Sharing the kinetic energy among the terms of the potential −2/r^(3/2) + √r

In the continuum in three dimensions, H = −∇² + V(r) (ħ = 1, mass ½), with V(r) = −2/r^(3/2) + √r. Bound the lowest level E for ℓ = 0, ℓ = 2 and ℓ = 4 by splitting H into two one-term problems. Errors, in brackets, are relative to the kinetic energy.

Bounds are rounded outwards (lower ones down, upper ones up), and the scaled levels ε are rounded down. Errors come from the printed numbers.

Give each term a share x of T = −∇². The lowest level of a sum is at least the sum of the lowest levels, which by scaling are 16ε/x³ for −2/r^(3/2) and x^(1/5) ε for √r. Each ε is the level for coefficients of unit size. It depends on λ, where the centrifugal term is (λ² − ¼)/r². Validated node counts bound ε from below. The best shares make ⟨T⟩ equal in the pieces' own ground states. Next, λ²/r² can have its own shares y, so that a piece's kinetic part is proportional to x(−d²/dr² − 1/(4r²)) + yλ²/r², and its own λ is λ√(y/x). The best y make the pieces agree on ⟨1/r²⟩ too. Moments are uncertified, as is a piece's slack, which is its energy in the true state minus its lowest level. Errors are measured from the middle of the true level's interval.

For ℓ = 0, λ = 0.5, and the true level has −4.1386 < E < −4.1385, ⟨T⟩ ≈ 15.0 and ⟨1/r²⟩ ≈ 35.9. With ε = −0.29863 and 1.83339, equal shares give −38.22 + 1.60, or E ≥ −36.7 (217%), and ⟨T⟩ ≈ 229 and 0.638. Shares 0.99026 and 0.00974 give −4.9205 + 0.7261, or E ≥ −4.195 (0.38%), with ⟨T⟩ ≈ 14.9 and 14.9, and ⟨1/r²⟩ ≈ 35.9 and 22.7. With both kinds of share:
term | x | y | own λ | ε | level | ⟨1/r²⟩ | share of slack
−2/r^(3/2) | 0.98 | 0.99661 | 0.50422 | −0.289675 | −4.9244 | 35.9 | 4%
√r | 0.02 | 0.00339 | 0.20585 | 1.65718 | 0.7578 | 35.9 | 96%
This sums to E ≥ −4.167 (0.19%), so y removes 50% of the error. The radial function exp(−½r/b) has ⟨H⟩ ≈ 0.25/b² − 0.886227/b^(3/2) + 1.66168√b. At b = 0.138 that is 13.127 − 17.287 + 0.617, so E ≤ −3.54 (4.0%). The radial function exp(−½(r/b)^0.7) has ⟨H⟩ ≈ 0.0433454/b² − 0.2461048/b^(3/2) + 2.76245√b. At b = 0.054 that is 14.8647 − 19.6123 + 0.6419, so E ≤ −4.105 (0.22%).

For ℓ = 2, λ = 2.5, and the true level has 2.380229 < E < 2.380230, ⟨T⟩ ≈ 0.729 and ⟨1/r²⟩ ≈ 0.0921. With ε = −0.000197046 and 2.65756, equal shares give −0.0252 + 2.3135, or E ≥ 2.288 (13%), and ⟨T⟩ ≈ 0.151 and 0.925. Shares 0.336 and 0.664 give −0.0831 + 2.4486, or E ≥ 2.365 (2.1%), with ⟨T⟩ ≈ 0.742 and 0.738, and ⟨1/r²⟩ ≈ 0.104 and 0.0894. With both kinds of share:
term | x | y | own λ | ε | level | ⟨1/r²⟩
−2/r^(3/2) | 0.11 | 0.384 | 4.6710 | −0.00000657313 | −0.079016 | 0.0919
√r | 0.89 | 0.616 | 2.0799 | 2.51671 | 2.458732 | 0.0922
This sums to E ≥ 2.37971 (0.071%), so y removes 97% of the error. The radial function r² exp(−½(r/b)^1.4) has ⟨H⟩ ≈ 1.1996076/b² − 0.457426/b^(3/2) + 1.736128√b. At b = 1.28 that is 0.732182 − 0.315868 + 1.964205, so E ≤ 2.38052 (0.040%).

For ℓ = 4, λ = 4.5, and the true level has 3.0759866 < E < 3.0759867, ⟨T⟩ ≈ 0.730 and ⟨1/r²⟩ ≈ 0.0309. With ε = −0.00000809249 and 3.21233, equal shares give −0.0010 + 2.7965, or E ≥ 2.795 (38%), and ⟨T⟩ ≈ 0.00622 and 1.12. Shares 0.152 and 0.848 give −0.03687 + 3.10813, or E ≥ 3.0712 (0.66%), with ⟨T⟩ ≈ 0.728 and 0.733, and ⟨1/r²⟩ ≈ 0.0334 and 0.0308. With both kinds of share:
term | x | y | own λ | ε | level | ⟨1/r²⟩
−2/r^(3/2) | 0.037 | 0.166 | 9.5316 | −0.000000113122 | −0.0357324 | 0.0308
√r | 0.963 | 0.834 | 4.1878 | 3.1352 | 3.1116483 | 0.0310
This sums to E ≥ 3.075915 (0.0098%), so y removes 99% of the error. The radial function r⁴ exp(−½(r/b)^1.5) has ⟨H⟩ ≈ 2.09153/b² − 0.3157895/b^(3/2) + 1.9134116√b. At b = 1.69 that is 0.7323028 − 0.1437367 + 2.4874351, so E ≤ 3.076002 (0.0021%).